Enclosing the natural occupation numbers of 1,3,2-diazaborole

1,3,2-Diazaborole, C₂H₅BN₂, is the planar ring NH–BH–NH–CH–CH, numbered 1 to 5 in that order. The ring atoms lie on a circle in the yz plane, with z pointing from its centre to B2 and numbers increasing from +z towards +y, and outside bonds are radial. Its bonds, and their symmetric copies, are N1–B2 = 1.43, N3–C4 = 1.39, C4–C5 = 1.37, N–H = 1.01, B–H = 1.19 and C–H = 1.09 Å. Ĥ is the Coulomb Hamiltonian of 6 π electrons (30 more are frozen) in 5 orbitals: π₁² π₂² π₃² of Hartree–Fock (RHF) in cc-pVDZ, and the 2 virtual π combinations closest to the STO-3G space. Its rounded integrals define a finite-basis problem, not the continuum one. Energies are in mEh, with totals counted from E(RHF) = −212.302 Eh. The Fock levels are π₁ −546 (27% each on N1 and N3), π₂ −410 (44% each on N1 and N3), π₃ −278 (32% each on C4 and C5), π₄ 328 (44% each on C4 and C5) and π₅ 345 (74% on B2). Percentages are uncertified weights of orbitals on atoms and, below, of vectors in excitations i → a of the RHF determinant (only the largest are listed).

ψ is the lowest of 28 ¹A₁ states (in C₂v), and n₁ ≥ … ≥ n₅ are the eigenvalues of its spin-summed one-electron density matrix. Given sharp floors L under its energy and β under the next level, bound them from the energies E and occupations of trial states φ: the normalized Møller–Plesset wavefunctions through a given order. Bounds are rounded outwards. Widths are taken from the printed bounds; other table entries, intermediate steps and diagnostics use unrounded values.

As an exception, sums of occupations come from their rounded bounds. The margin (±) from Weyl's inequality is rounded up.

The second ¹A₁ level (79% π₃ → π₅), rounded down, is β = 340. A verified Cholesky factorization of Ĥ − β plus a rank-one term proves that only ψ lies below it (this step needs the whole matrix, and is not timed below). A converged Temple bound gives L ≈ −35.4882. By Eckart, the angle between φ and ψ has sin²θ ≤ (E − L)/(β − L). Half of any orbital's occupation is a probability, sin²α, and no measurement separates two states by more than their angle, so α moves by at most θ. By min–max this holds for each n_k.

Order 2 lies 0.91355 above L, so θ ≤ arcsin √(0.91355/375.488) ≈ 0.04935. Its n₄ = 0.0441 has α = 0.1490, so ψ's lies between 2 sin²(0.1490 − θ) and 2 sin²(0.1490 + θ), in [0.019, 0.078]. Its n₃ = 1.9583 has α = 1.4258, so ψ's lies between 2 sin²(1.4258 − θ) and 2 sin²(1.4258 + θ), in [1.925, 1.982]. Weyl's inequality with the trace distance gives only n₄ = 0.0441 ± 0.0987, which does not even prove it positive. The last column divides by the uncertified true n₄ = 0.0617.
φ | dimension | ms to find φ | E − L | θ ≤ | true θ (uncertified) | n₃ of φ | of ψ | n₄ of φ | of ψ | width/n₄
RHF | 1 | <0.1 | 35.5 | 0.313 | 0.20 | 2 | [1.810, 2] | 0 | [0, 0.190] | 3.1
order 1 | 16 | 0.3 | 5.52 | 0.122 | 0.084 | 1.9788 | [1.900, 2] | 0.0227 | [0, 0.103] | 1.7
order 2 | 28 | 0.4 | 0.914 | 0.0494 | 0.034 | 1.9583 | [1.925, 1.982] | 0.0441 | [0.019, 0.078] | 0.96
order 3 | 28 | 0.5 | 0.144 | 0.0197 | 0.014 | 1.9478 | [1.934, 1.960] | 0.0549 | [0.042, 0.069] | 0.44
order 4 | 28 | 0.6 | 0.0219 | 0.00764 | 0.0052 | 1.9435 | [1.938, 1.949] | 0.0594 | [0.054, 0.065] | 0.18
order 6 | 28 | 0.8 | 0.000518 | 0.00118 | 0.00072 | 1.9414 | [1.9406, 1.9422] | 0.0615 | [0.0607, 0.0624] | 0.028

With order 6's θ ≤ 0.00118:
occupation | φ's natural orbital | in φ | α | in ψ
n₁ | 91% π₁ | 1.9886 | 1.4952 | [1.98823, 1.98895]
n₂ | 100% π₂ | 1.9885 | 1.4950 | [1.98816, 1.98888]
n₃ | 91% π₃ | 1.9414 | 1.3988 | [1.9406, 1.9422]
n₄ | 100% π₄ | 0.0615 | 0.1763 | [0.0607, 0.0624]
n₅ | 100% π₅ | 0.0199 | 0.1000 | [0.01947, 0.02042]

The weak occupations, from n₄ on, add up to [0.0801, 0.0829], while 6 less the others gives [0.0799, 0.0831]. Between 0.02 and 1.98, a common rule for choosing active orbitals, lie n₃ to n₄, and n₅ remains undecided. Lowering L by 0.1 would widen n₄ to [0.050, 0.074], by 1 to [0.030, 0.103] and by 10 to [0.0004, 0.2201].